A donor off centre in a square quantum well

An electron between hard walls at z = 0 and 1.5 has H = ½p² − 1/r, with r measured from z = 0.5625 on the axis, in effective atomic units. In the continuum, enclose E, the lowest level with L_z = 0, measured from (2/9)π².

Bounds are rounded outwards (lower ones down, upper ones up), with the costs Δ rounded down, and θ and the lowest K up. Percentages come from the printed bounds, and the one after “at most” is rounded up.

With ρ the distance in the plane, 1/r ≤ 1/ρ gives the two-dimensional level n = 1/2, E ≥ −2.

Subband n is sin(nπz/1.5). The next six subbands, 2, 3, 4, 5, 6 and 7, cost 3, 8, 15, 24, 35 and 48 times (2/9)π² more than the lowest, or at least Δ = 6.57, 17.5, 32.8, 52.6, 76.7 and 105. Hydrogen's ground state gives ⟨1/r⟩ ≤ √(2⟨K⟩) for the whole kinetic energy K. The ratio of that bound to K's excess over the threshold falls as K grows. So in the higher subbands it is greatest at their lowest K, about 8.78, where it's √17.56/6.57 ≤ θ = 0.64. So 0.36Δ is left after the attraction. Let V(ρ) be the elements of 1/r from the lowest subband, with V₁ the diagonal one. Keeping that subband alone, the planar well of depth V₁ bounds E from above. Completing a square with each higher subband's remaining cost gives the deeper well W = V₁ + ΣV²/(0.36Δ), which bounds it from below. The table shows three of the V. Its W sums five, unrounded, and charges the rest of the variance to the sixth Δ.
ρ | 1/ρ | V₁ | V to 2 | V to 3 | V to 4 | variance of 1/r | W | 0.67/ρ + 0.435
0.06 | 16.7 | 5.81 | 2.5 | −1.5 | −2.4 | 19 | 9.43 | 11.6
0.09 | 11.1 | 4.92 | 1.9 | −1.2 | −1.6 | 8.7 | 6.88 | 7.88
0.1 | 10.0 | 4.70 | 1.7 | −1.1 | −1.4 | 7.0 | 6.33 | 7.14
0.2 | 5.00 | 3.28 | 0.85 | −0.57 | −0.50 | 1.3 | 3.66 | 3.79
0.3 | 3.33 | 2.53 | 0.48 | −0.34 | −0.21 | 0.40 | 2.65 | 2.67
0.4 | 2.50 | 2.06 | 0.30 | −0.22 | −0.094 | 0.15 | 2.11 | 2.11
0.7 | 1.43 | 1.31 | 0.094 | −0.074 | −0.012 | 0.014 | 1.32 | 1.39
1 | 1.00 | 0.954 | 0.039 | −0.032 | −0.0017 | 0.0026 | 0.955 | 1.11
2 | 0.500 | 0.494 | 0.0059 | −0.0049 | 2.6e-4 | 6.0e-5 | 0.494 | 0.770
The last column is proved to exceed W, so E ≥ −0.435 − 0.67²/(2·0.5²) ≥ −1.333. The mean squared separation along z is 2.25·(19/192 − 0.5/π²) ≈ 0.10867, so far out V₁ ≈ 1/ρ − 0.0543/ρ³.

Fine staircases put V₁'s level between −0.958 and −0.950, so E ≤ −0.950. All the V² add up to the variance of 1/r in the lowest subband, so W's sum can stop after a few terms, with the remainder charged to the next Δ:
terms | next Δ | lower | gap/binding | seconds
0 | 6.57 | −1.504 | 58% | 0.7
1 | 17.5 | −1.195 | 26% | 0.7
2 | 32.8 | −1.143 | 20% | 0.7
3 | 52.6 | −1.131 | 19% | 0.7
5 | 105 | −1.122 | 18% | 0.7
So one subband misses at most 19% of the binding energy, which is taken at the upper bound. The staircases' own error is 4.7% of the last gap.

The one-subband state has ⟨ρ⟩ ≈ 0.869 and ⟨V₁⟩ ≈ 1.52, and ⟨V²⟩/Δ is 0.23/6.57 ≈ 0.035 for 2, 0.095/17.5 ≈ 0.0054 for 3, 0.16/32.8 ≈ 0.0049 for 4, 0.010/52.6 ≈ 1.9e-4 for 5 and 0.038/76.7 ≈ 5.0e-4 for 6 (uncertified).

Moving the donor (at the centre only odd n couple):
its z | θ | lower | upper | gap/binding
0.75 | 0.36 | −1.0740 | −1.0192 | 5.4%
0.5625 | 0.64 | −1.122 | −0.950 | 18%
0.375 | 0.64 | −0.971 | −0.795 | 22%
0.1875 | 0.64 | −0.7094 | −0.6446 | 10%
0 | 0.64 | −0.5557 | −0.5363 | 3.6%
−0.375 | 0.64 | −0.41384 | −0.40879 | 1.2%